Electrons at fillings 1/4, 3/8 and 5/7 of a Landau level that is 90% n = 1 and 10% n = 0, with Yukawa repulsion

Spin-polarized electrons on the infinite plane are confined to a Landau level that is 90% n = 1 and 10% n = 0, with ν particles per flux quantum. Lengths are in magnetic lengths ℓ, and energies in e²/ℓ. The pair potential is v(r) = exp(−0.6r)/r, with transform v̂(k) = 2π/√(k² + 0.36). The level's form factor is F = 1 − (9/20)x, with x = k². We bound ε, the least interaction energy per particle less the uniform mean field, in this projected model.

Bounds are rounded outwards: lower ones and their terms down, and upper ones (the trial states' energies) up. Gaps and percentages come from the printed numbers.

The guiding centres Rⱼ have a structure factor s = ⟨|Σⱼ exp(ik·Rⱼ)|²⟩/N ≥ 0, averaged over angles and without the mean density's peak. Write x = k² and [f] = ∫s f exp(−x/2) dx. A particle has on average aₘ = 2ν − 2(−1)ᵐ + [Lₘ] ≥ 0 partners of relative angular momentum m, with Laguerre's Lₘ(x). The statistics make aₘ = 0 for even m. Pairs of holes can't be negative in number either, so aₘ ≥ 8 − 4/ν for odd m. With U = (1 − (9/20)x)² v̂/(4π), ε = ε₀ + [U]/2, where ε₀ = −½∫U exp(−x/2) dx = −0.26566, rounded down. Since s ≥ 0, any W ≤ U has [W] ≤ [U]. A certificate is a W whose moment the constraints bound from below. Interval arithmetic proves each inequality for all x > 0.

Those are the pair constraints. For three-fermion operators O, ⟨O†O + OO†⟩ ≥ 0 gives matrix conditions on the same unknowns. T2 is for a pair with odd m and a hole with angular momentum j about it, up to some m + j. Its diagonal is aₘ/4 + [ψ] ≥ 1, where ψ = 2(i!/(i + l)!) xˡ Lᵢ⁽ˡ⁾(x)² exp(−x/2), i = min(m, j) and l = |m − j|. T1 is for three particles, up to some total angular momentum, and starts with 3a₁ + a₃ ≥ 16 − 16/(3ν).

ν = 1/4. Use T2 for m = 1 and j = 2, with ψ = x(2 − x)² exp(−x/2).
W = 0.1171L₀ + 0.037625L₁ + 0.0742L₂ + 0.0062L₃ + 0.0245ψ = 0.235125 − 0.204625x + 0.0928x²/2 − 0.0062x³/6 + 0.0245ψ ≤ U

x | 0.5 | 1 | 2 | 4 | 7.1 | 10.7 | 15
U | 0.3238 | 0.1297 | 0.0033 | 0.1533 | 0.8820 | 2.188 | 4.218
W | 0.1657 | 0.0907 | 0.0032 | 0.1459 | 0.8814 | 2.186 | 4.153

So [W] = 0.31945 − 0.47025ν + 0.0315a₁ + 0.0062a₃ + 0.0245(a₁/4 + [ψ] − 1), and ε ≥ −0.26566 + 0.10094 = −0.16472.

ν = 3/8. Use T2 for m = 1 and j = 2, with ψ = x(2 − x)² exp(−x/2). The optimum with pair constraints alone violates it, with a₁/4 + [ψ] = 0.726.
W = 0.0968L₀ + 0.02295L₁ + 0.0716L₂ + 0.0062L₃ + 0.0174ψ = 0.19755 − 0.18475x + 0.0902x²/2 − 0.0062x³/6 + 0.0174ψ ≤ U

x | 0.5 | 1 | 2.6 | 4 | 7.1 | 8.8 | 15
U | 0.3238 | 0.1297 | 0.0084 | 0.1533 | 0.8820 | 1.447 | 4.218
W | 0.1316 | 0.0674 | 0.0084 | 0.1517 | 0.8818 | 1.447 | 4.111

So [W] ≥ 0.15875 + 0.0174(a₁/4 + [ψ] − 1) + 0.0062(3a₁ + a₃ − 16/9), and ε ≥ −0.26566 + 0.07937 = −0.18629.

ν = 5/7.
W = 0.123L₀ + 0.0332L₁ + 0.0836L₂ + 0.0117L₃ = 0.2515 − 0.2355x + 0.1187x²/2 − 0.0117x³/6 ≤ U

x | 0.5 | 1 | 2.2 | 4 | 8.5 | 15
U | 0.3238 | 0.1297 | 0.00003 | 0.1533 | 1.341 | 4.218
W | 0.1483 | 0.0734 | −0.0001 | 0.1343 | 1.340 | 3.492

So [W] ≥ 0.07187 + 0.0332(a₁ − 12/5) + 0.0117(a₃ − 12/5), and ε ≥ −0.26566 + 0.03593 = −0.22973.

Upper bounds come from Hartree–Fock states. Uniform occupation gives νε₀, and each density wave adds its direct energy less its exchange. Laughlin's 1/p state has aₘ = 0 for m < p, so its energy is at most the largest that the constraints then allow. One crystal that converged poorly, and one with nearly the same aₘ as another, are left out.

State | ν = 1/4 | ν = 3/8 | ν = 5/7
uniform occupation | −0.0664 | −0.0996 | −0.1897
stripes | −0.1253 (period 4.8) | −0.1547 (period 4.6) | −0.2133 (period 4.7)
triangular Wigner crystal | −0.1425 | −0.1613 | −0.2191 (of holes)
triangular crystal of 2-particle bubbles | −0.1077 | −0.1545 | −0.2091 (of holes)
Laughlin fluid | −0.0527 (1/3 with quasiholes) | – | –
triangular crystal of 3-particle bubbles | – | −0.1327 | –
domains of Laughlin's 1/3 and 2/3 | – | −0.1110 | –

Optimized lower bounds follow, first from the pair constraints up to a given m, and last with one group of them left out.

Constraints | ν = 1/4 | ν = 3/8 | ν = 5/7 | Time
s ≥ 0 alone | −0.2657 | −0.2657 | −0.2657 | –
m ≤ 1 | −0.2657 | −0.2657 | −0.2657 | 0.03 s
m ≤ 3 | −0.1661 | −0.1933 | −0.2297 | 0.04 s
m ≤ 5 | −0.1614 | −0.1917 | −0.2290 | 0.06 s
m ≤ 7 | −0.1614 | −0.1917 | −0.2287 | 0.06 s
m ≤ 11 | −0.1610 | −0.1901 | −0.2285 | 0.09 s
m ≤ 15 | −0.1607 | −0.1897 | −0.2284 | 0.1 s
m ≤ 19 | −0.1606 | −0.1896 | −0.2284 | 0.1 s
pairs and T1 to 15 | −0.1606 | −0.1863 | −0.2284 | 0.2 s
pairs and T2 to 4 | −0.1606 | −0.1875 | −0.2284 | 0.1 s
pairs and T2 to 10 | −0.1593 | −0.1783 | −0.2256 | 0.4 s
pairs and T1 to 15 and T2 to 16 | −0.1565 | −0.1770 | −0.2249 | 1.2 s
m ≤ 19 without the statistics' zeros | −0.1610 | −0.1925 | −0.2288 | –
m ≤ 19 without aₘ ≥ 0 | −0.1747 | −0.1898 | −0.2284 | –
m ≤ 19 without hole pairs | – | – | −0.2310 | –

With gaps relative to the best trial state's gain over uniform occupation:
At ν = 1/4, −0.1565 ≤ ε ≤ −0.1425 (18%); T1 and T2 close 23% of the gap that pairs leave.
At ν = 3/8, −0.1770 ≤ ε ≤ −0.1613 (25%); T1 and T2 close 45% of the gap that pairs leave.
At ν = 5/7, −0.2249 ≤ ε ≤ −0.2191 (20%); T1 and T2 close 38% of the gap that pairs leave.

The first amplitudes at the relaxations' optima are uncertified, and 0 means under 0.0005.

m | 1 | 3 | 5 | 7
pseudopotential Vₘ | 0.149 | 0.0708 | 0.0271 | 0.0136
ν = 1/4: aₘ with pair constraints | 0 | 0 | 0.60 | 5.27
with T1 and T2 | 0 | 0 | 2.26 | 1.22
in the best trial state | 0.06 | 0.54 | 1.42 | 1.78
ν = 3/8: aₘ with pair constraints | 0.45 | 0 | 5.14 | 1.50
with T1 and T2 | 0.27 | 1.54 | 2.59 | 1.50
in the best trial state | 0.46 | 1.80 | 2.13 | 1.34
ν = 5/7: aₘ with pair constraints | 2.40 | 2.40 | 3.49 | 3.83
with T1 and T2 | 2.40 | 2.61 | 3.46 | 2.91
in the best trial state | 2.45 | 2.76 | 3.12 | 3.10